Levels of a power-law potential, bounded by its classical partition function

In the continuum in three dimensions, H = −∇² + V(r) (ħ = 1, mass ½), with V(r) = r^(5/2). Bound the lowest level E for ℓ = 0, 1, 2, 5, 6, 8 and 10, from integrals of the Boltzmann factor e^(−tV). Errors, in brackets, are relative to the kinetic energy.

Bounds are rounded outwards (lower ones down, upper ones up). Errors come from the printed numbers, unless stated otherwise.

Dividing out r^ℓ makes each of these levels a ground state in D = 3 + 2ℓ dimensions. There the classical partition function is Z = cJ/t^(D/2), with J = ∫r^(D−1) e^(−tV) dr and c = 2^(1−D)/Γ(D/2). Golden–Thompson gives e^(−tE) ≤ Z for every t (Symanzik's bound). One can instead bound the kinetic energy by the density's entropy (log-Sobolev), and then use Gibbs' variational principle. That raises the bound to E ≥ (D ln(e/2) − ln Z)/t, which is exact for an oscillator. For comparison, Hardy's inequality gives E ≥ min[V + 0.25(D − 2)²/r²]. From above, ψ = e^(−tV/2) has the energy ⟨V⟩ + 0.25t²⟨V′²⟩, where V′ = 2.5r^(3/2). Integrals are enclosed in interval arithmetic, and errors are measured from the middle of a validated node count's interval.

For ℓ = 0, D = 3, c = 1/(2√π), J = 2Γ(6/5)/(5t^(6/5)) and 3.24223 < E < 3.24224, with a kinetic energy near 1.80.
- Hardy's inequality gives the minimum of V + 0.25/r², at r ≈ 0.70, so E ≥ 0.92 (129%).
- Symanzik, at t = 1.2: J ≈ 0.2951 and ln Z ≈ −2.759, so E ≥ 2.29 (53%).
- Log-Sobolev, at t = 0.83: J ≈ 0.459292, so tE is at least about 0.92056 + 1.76409, and E ≥ 3.2345 (0.43%). Numerically, Gibbs' step causes 74% of the unrounded error.
- The trial state, at t = 0.83: ⟨V⟩ ≈ 1.4458 and ⟨V′²⟩ ≈ 10.5741, so E ≤ 3.267 (1.4%).

The log-Sobolev bound in the other sectors:
ℓ | c | t | J | ln Z | lower
1 | 1/(12√π) | 0.8 | 0.625000 | −2.96942 | 5.6296 (0.30%)
2 | 1/(120√π) | 0.77 | 1.3941 | −4.1128 | 8.130 (0.25%)
5 | 1/(665280√π) | 0.73 | 66.943 | −7.7309 | 16.054 (0.14%)
6 | 1/(17297280√π) | 0.72 | 344.55 | −8.9324 | 18.798 (0.13%)
8 | 1/(17643225600√π) | 0.7 | 13687 | −11.2534 | 24.405 (0.096%)
10 | 1/(28158588057600√π) | 0.69 | 753560 | −13.7414 | 30.143 (0.085%)

The other two lower bounds, the trial state's upper bound, and the true level with its uncertified kinetic energy:
ℓ | Hardy | Symanzik | trial state | E between | ⟨T⟩
1 | 3.11 (81%) | 4.00 (52%) | 5.669 (0.96%) | 5.63892 and 5.63893 | 3.13
2 | 5.50 (58%) | 5.78 (52%) | 8.174 (0.72%) | 8.1414 and 8.1415 | 4.52
5 | 13.21 (32%) | 11.41 (52%) | 16.104 (0.42%) | 16.0667 and 16.0668 | 8.93
6 | 15.9 (28%) | 13.3 (52%) | 18.849 (0.36%) | 18.8113 and 18.8114 | 10.5
8 | 21.4 (22%) | 17.3 (52%) | 24.457 (0.29%) | 24.4180 and 24.4181 | 13.6
10 | 27.1 (18%) | 21.4 (52%) | 30.198 (0.24%) | 30.1572 and 30.1573 | 16.8

Hardy beats Symanzik for ℓ = 5, 6, 8 and 10, but never beats log-Sobolev here.